Second-order bounds on the C3–C5 spin correlation in arsabenzene

Arsabenzene, C₅H₅As, is the planar ring As–CH–CH–CH–CH–CH, numbered 1 to 6 in that order. The ring atoms lie on a circle in the yz plane, with z pointing from its centre to As1 and numbers increasing from +z towards +y, and outside bonds are radial. Its bonds, and their symmetric copies, are As1–C2 = 1.86, C2–C3 = 1.40, C3–C4 = 1.40 and C–H = 1.09 Å. Ĥ is the Coulomb Hamiltonian of 6 π electrons (62 more are frozen) in 6 orbitals: π₁² π₂² π₃² of Hartree–Fock (RHF) in cc-pVDZ, and the 3 virtual π combinations closest to the STO-3G space. Its rounded integrals define a finite-basis problem, not the continuum one. Energies are in Eh, with totals counted from E(RHF) = −2426.394 Eh. The Fock levels are π₁ −0.483 (25% on C4), π₂ −0.356 (27% each on C2 and C6), π₃ −0.303 (43% on As1), π₄ 0.138 (44% on As1), π₅ 0.225 (27% each on C3 and C5) and π₆ 0.410 (28% on C4). Percentages are uncertified weights of orbitals on atoms and, below, of vectors in excitations i → a of the RHF determinant (only the largest are listed).

ψ is the lowest of 95 ¹A₁ states (in C₂v), and A is the C3–C5 spin correlation, the scalar product of the π spins on the two atoms. Operators are projected on these states. Atomic orbitals are the valence STO-3G functions, projected on the active orbitals and Löwdin-orthogonalized. Enclose ⟨A⟩ in ψ with a width quadratic in the error of the trial states φ: configuration interaction truncated by excitation rank. A sharp floor under the second level may be used. Bounds are rounded outwards. Widths are taken from the printed bounds; other table entries, intermediate steps and diagnostics use unrounded values.

As exceptions, shares of the width and ratios quoted in the text come from the printed numbers. The bound s on the sine of φ's angle to ψ is rounded up.

On the ¹A₁ states, verified factorizations give A₋ = −0.75 ≤ A ≤ A₊ = 0.25. The second ¹A₁ level (53% π₃ → π₄), rounded down, is β = 0.228. A verified Cholesky factorization of Ĥ − β plus a rank-one term proves that only ψ lies below it (this step needs the whole matrix, and is not timed below). Let E and a be the means in φ, r = (Ĥ − E)φ, σ = ‖r‖ and f = (A − a)φ. By Temple and Eckart, the sine of φ's angle to ψ is at most s = σ/√(σ² + (β − E)²).

For x ⊥ φ, subtracting [Ĥ, |x⟩⟨φ| − |φ⟩⟨x|] from A leaves ⟨A⟩ unchanged since ψ is an eigenstate (the hypervirial theorem). In φ, the mean becomes a′ = a − 2⟨r, x⟩ and the spread ρ = ‖f − Kx‖, where K is Ĥ − E projected off φ. Splitting ψ along and across φ then puts ⟨A⟩ between a′ ∓ 2sρ + s²(A∓ − a′ ∓ 2σ‖x‖), and solving Kx ≈ f removes the term linear in s.

CISDTQ has E = −0.0658 and σ = 0.009362, so s = 0.009362/√(0.009362² + 0.2938²) ≈ 0.0319. It has a = 0.04262, ‖f‖ = 0.2278 and ⟨r, f⟩ = −2.92×10⁻⁵. On f, K has mean 0.71638 and root mean square 0.74466, so the best multiple is x = (0.71638/0.74466²) f = 1.29 f, with ρ = 0.2278×√(1 − (0.71638/0.74466)²) ≈ 0.0622. With x minimizing ρ among m vectors f, Kf, …:
m | ms | ρ | ‖x‖ | a′ | 2sρ | lower | upper
0 | – | 0.228 | 0 | 0.04262 | 0.0145 | 0.027 | 0.058
1 | 0.7 | 0.0622 | 0.294 | 0.04270 | 0.00396 | 0.0379 | 0.0469
2 | 2 | 0.0267 | 0.342 | 0.04267 | 0.00170 | 0.0401 | 0.0446
4 | 4 | 0.00670 | 0.365 | 0.04268 | 0.000427 | 0.0414 | 0.0434
8 | 6 | 0.000390 | 0.369 | 0.04269 | 2.49×10⁻⁵ | 0.0418 | 0.0430
16 | 8 | 1.17×10⁻⁶ | 0.369 | 0.04269 | 7.44×10⁻⁸ | 0.0418 | 0.0430

At m = 8 the bounds are 0.04269 − 2.49×10⁻⁵ − 0.00101×(0.793 + 0.0069) and 0.04269 + 2.49×10⁻⁵ + 0.00101×(0.207 + 0.0069). The two terms in ρ are then 4.2% of the width, against 94% at m = 0. The last x is 25% π₂² → π₅², 16% π₁ π₂ → π₅ π₆ and 14% π₁² → π₅², and its largest contributions to a′ − a are 8.1×10⁻⁵ (π₁² π₂² π₃² → π₄² π₅² π₆²) and −8.5×10⁻⁶ (π₁ π₂² π₃² → π₄ π₅² π₆²).

Diagonalization gives 0.0427, from which these errors are counted. Each row uses the first m within 15% of its best width, and the last column divides its width by 0.0430, the distance from RHF's −0.0003 to the uncertified true 0.0427 (A₋ or A₊ marks a bound no better than that):
φ | dimension | σ | s | error of a | of the last a′ | width at m = 0 | m used | lower | upper | relative width
RHF | 1 | 0.212 | 0.682 | −0.043 | 0.00027 | 0.95 | 2 | −0.44 | 0.24 | 16
CISD | 31 | 0.0721 | 0.242 | −0.0041 | 1.3×10⁻⁵ | 0.28 | 4 | −0.011 | 0.062 | 1.7
CISDT | 64 | 0.0663 | 0.223 | −0.0056 | −0.00032 | 0.26 | 4 | −0.003 | 0.059 | 1.4
CISDTQ | 89 | 0.00936 | 0.0319 | −6.6×10⁻⁵ | 5.5×10⁻⁷ | 0.031 | 8 | 0.0418 | 0.0430 | 0.028
CISDTQ5 | 94 | 0.00926 | 0.0316 | −8.0×10⁻⁵ | 4.4×10⁻⁷ | 0.031 | 8 | 0.0418 | 0.0430 | 0.028

From CISD to CISDTQ5, s falls 7.7-fold, the plain width 9.0-fold and the corrected one 61-fold. The RHF value, −0.00032, is first excluded by CISDTQ, and that proves that correlation in this space raises ⟨A⟩ by 0.0421 to 0.0434. ⟨A⟩ is positive, as CISDTQ is the first to prove; RHF has it wrong.